Three charged spinless bosons on a sphere

Three charged spinless bosons move on a continuous sphere of radius R = 8 bohr. In units of R and ħ²/mR², and with angular momenta l, H = Σ½lᵢ² + ΣV over three pairs, with V = 8/r along the chord r. E is the lowest level of symmetry Sᵉ.

Bounds are rounded outwards (lower ones down, upper ones up); a tiny safety margin can shift even round values. Gaps come from the printed numbers.

Shells l = 0, 1, 2, 3, … have energies 0, 1, 3, 6, … This symmetry first occurs in the configuration s³, and has 1, 1, 1, 1, 1, 1, 1, … multiplets at kinetic energies 0, 2, 5, 6, 9, 10, 12, … So r ≤ 2 gives E ≥ 0 + 3 × 4 = 12.

In Legendre polynomials 1/r = ΣPₖ and r = 4/3 − (4/5)P₁ − (4/21)P₂ − … By exchange symmetry and angular momentum J, that state and the first of some other symmetries have these numbers of pairs.
pair | J | ⟨1/r⟩ = ⟨P₀⟩ + ⟨P₁⟩ + … | ⟨r⟩ | Sᵉ | P° | Dᵉ | F°
s², symmetric | 0 | 1 | 4/3 | 3 | 1 | 0 | 0
sp, symmetric | 1 | 1 + 1/3 = 4/3 | 16/15 | 0 | 2 | 2 | 0
p², symmetric | 2 | 1 + 0 + 1/25 = 26/25 | 232/175 | 0 | 0 | 1 | 3
For Sᵉ, first order is 0 + 8 × (3.0000), so E ≤ 24.001. Bazley's V ≥ Π(ΠV⁻¹Π)⁻¹Π, with Π projecting on this configuration, puts 1/⟨r⟩ for ⟨1/r⟩, giving 0 + 8 × (2.2500) ≈ 18.000, but the untouched levels start at 2, so only that much is proved.

Projecting V + c on all products under a kinetic cut leaves the others above cut − 3c. For example 1/(V + 9.3) ≈ 0.0628 − 0.0188P₁ − 0.0104P₂ − 0.00657P₃ − … Against Rayleigh–Ritz there, relative to the Coulomb shift 17.0:
cut | multiplets | c | lower | upper | gap | time
5 | 2 | 0 | 5.000 | 19.689 | 86% | 6 ms
12 | 6 | 0 | 12.000 | 17.052 | 30% | 20 ms
24 | 13 | 2.3 | 17.0471 | 17.0497 | 0.015% | 80 ms
45 | 27 | 9.3 | 17.0474 | 17.0491 | 0.010% | 0.73 s
At the last cut c = 0 would give 17.0472. Altogether 17.0474 ≤ E ≤ 17.0491. In the trial state's main configurations, the projected (and trial) state has weight 0.542 (0.541) in s³, 0.296 (0.296) in sp², 0.141 (0.143) in p²d, 0.016 (0.016) in sd² and 0.004 (0.004) in d³, and its pairs average P₁ ≈ −0.334 (−0.334), P₂ ≈ −0.058 (−0.058) and P₃ ≈ 0.044 (0.044).

The same method encloses those other symmetries' lowest levels.
symmetry | first in | first order | lowest level | against E
P° | s²p | 1 + 8 × (1.0000 + 2.6667) ≈ 30.334 | [20.0517, 20.0562] | 3.0026 to 3.0088 above
Dᵉ | sp² | 2 + 8 × (2.6667 + 1.0400) ≈ 31.654 | [19.5412, 19.5429] | 2.4921 to 2.4955 above
F° | p³ | 3 + 8 × (3.1200) ≈ 27.960 | [19.8836, 19.8853] | 2.8345 to 2.8379 above